Glauber dynamics of the Ising antiferromagnet in a field on the ruby lattice 3.4.6.4

Every site of the ruby lattice 3.4.6.4 (each site has 2 hexagon bonds and 2 triangle bonds) has a spin + or −. A configuration's weight has a factor 9/10 per hexagon bond with equal spins, 1/3 per triangle bond with equal spins and 5 per +. At rate 1 each site is redrawn given the rest. Bound the generator's least nonzero decay rate Δ, for all large periodic systems whose sides are multiples of 6 cells.

All bounds and ranges are rounded outwards (lower limits down, upper ones up). The percentage width comes from the printed bounds.

Dobrushin's bound. A one-site difference between two coupled copies heals at rate 1. It spreads to a neighbour no faster than its influence, the total variation by which it changes that neighbour's law. So Δ ≥ 1 − Σ influence. Throughout, outside neighbours are treated as independent, even if shared or adjacent, which only adds cases. A site's law, as one neighbour (the partner) changes, with one row for each value of its odds:
other neighbours | odds +:− without the partner | P(+) if the partner is +, − | influence (decimals rounded up)
hexagon bond:
hexagon +, triangle ++ | 1:2 | 9/29, 5/14 | 19/406
hexagon +, triangle +− | 9:2 | 81/101, 5/6 | 19/606
hexagon +, triangle −− | 81:2 | 729/749, 45/46 | 171/34454
hexagon −, triangle ++ | 50:81 | 5/14, 500/1229 | 855/17206
hexagon −, triangle +− | 50:9 | 5/6, 500/581 | 95/3486
hexagon −, triangle −− | 50:1 | 45/46, 500/509 | 95/23414
triangle bond:
hexagon ++, triangle + | 27:20 | 9/29, 81/101 | 1440/2929
hexagon ++, triangle − | 243:20 | 81/101, 729/749 | 0.1714
hexagon +−, triangle + | 5:3 | 5/14, 5/6 | 10/21
hexagon +−, triangle − | 15:1 | 5/6, 45/46 | 10/69
hexagon −−, triangle + | 500:243 | 500/1229, 500/581 | 0.4538
hexagon −−, triangle − | 500:27 | 500/581, 500/509 | 0.1218
With the largest influences rounded up, 1 − (2·0.0497 + 2·0.4917) is about −0.083, so it fails.

Pairs. Minus the generator is a sum H of projectors hₓ = 1 − (conditional average over site x), which commute unless adjacent, so H² ≥ H + Σ{h,h′} over bonds. Also {h,h′} ≥ −c(h + h′), with c the two sites' maximal correlation given the rest. The largest distinct values:
bond | their odds without each other | joint weights | c²
hexagon | 50:81, 50:81 | [[2500,4500], [4500,6561]] | 0.00247
triangle | 27:20, 27:20 | [[729,1620], [1620,400]] | 2332800²/(2349·2020·2349·2020) = 0.2417
So the largest c on each bond equals the largest influence, and this gains nothing on Dobrushin.

The coefficient of h may depend on the other sites, which h leaves alone. An exact check shows {h,h′} + ah + a′h′ ≥ 0 with these a, listed by the site's odds without its partner, for partner +, −:
hexagon bond: 1:2 → 0.04, 0.051; 9:2 → 0.03, 0.039; 81:2 → 0.006, 0.007; 50:81 → 0.043, 0.055; 50:9 → 0.026, 0.041; 50:1 → 0.005, 0.007
triangle bond: 27:20 → 0.394, 0.645; 243:20 → 0.163, 0.429; 500:243 → 0.38, 0.671; 500:27 → 0.116, 0.428; 5:3 → 0.388, 0.667; 15:1 → 0.138, 0.429
Over its bonds, a site's a add up, for example, to 2·0.04 + 2·0.394 = 0.868 amid hexagon ++, triangle ++; 2·0.03 + 0.645 + 0.163 = 0.868 amid hexagon ++, triangle +−; 0.051 + 0.043 + 2·0.388 = 0.87 amid hexagon +−, triangle ++; 0.039 + 0.026 + 0.667 + 0.138 = 0.87 amid hexagon +−, triangle +−; 0.007 + 0.005 + 2·0.429 = 0.87 amid hexagon +−, triangle −−; 2·0.055 + 2·0.38 = 0.87 amid hexagon −−, triangle ++; 2·0.041 + 0.671 + 0.116 = 0.869 amid hexagon −−, triangle +−. The largest possible sum is 0.87, so Δ ≥ 0.13.

Clusters. A semidefinite program shares the products in H² among the bonds and the connected sets of k sites, so that each set's Σb{h,h′} + Σah is ≥ 0 for every boundary. Then Δ ≥ 1 − Σa, summed over the sets that contain a site.
k | shapes | boundary cases | Δ ≥ (each a constant) | Δ ≥ (each a depends on the neighbours) | unknowns in the latter | seconds
2 | 2 | 42 | fails (≈ −0.083) | 0.132 | 24 | 0.05
3 | 3 | 259 | 0.445 | 0.476 | 100 | 0.6
4 | 7 | 1645 | 0.463 | 0.482 | 273 | 19
Without the positive products of non-neighbours, k = 4 gives 0.480.

Upper bound. Δ ≤ ⟨H²⟩/⟨H⟩ for any test function. Take Σεₓuₓ, with u = 1, −1 on +, − and ε having phases in multiples of π/3 whose differences have mean cosine −1 on hexagon bonds and −1/2 on triangle bonds (averaging over the pattern's symmetric images gives every such bond that mean). With dₓ = hₓuₓ, the ratio is 1 + 2Σ_bonds Re(ε*ε′)⟨dd′⟩/Σ_sites |ε|²⟨d²⟩. Each average lies between its extremes over all boundary conditions of a surrounding patch:
patch | ⟨d²⟩ | ⟨dd′⟩ hexagon | ⟨dd′⟩ triangle | Δ ≤
8 sites (0.02 s) | 0.643 to 0.698 | 0.0216 to 0.0258 | 0.245 to 0.289 | 0.588
10 sites (0.03 s) | 0.656 to 0.687 | 0.0217 to 0.0254 | 0.249 to 0.28 | 0.575
14 sites (0.05 s) | 0.66 to 0.674 | 0.0227 to 0.0241 | 0.261 to 0.267 | 0.546
20 sites (0.9 s) | 0.666 to 0.671 | 0.0228 to 0.0236 | 0.262 to 0.266 | 0.542
Per cell, the last is 1 + (−12·0.0228 − 6·0.262)/(6·0.671). So 0.482 ≤ Δ ≤ 0.542, a width of 11% of the upper bound.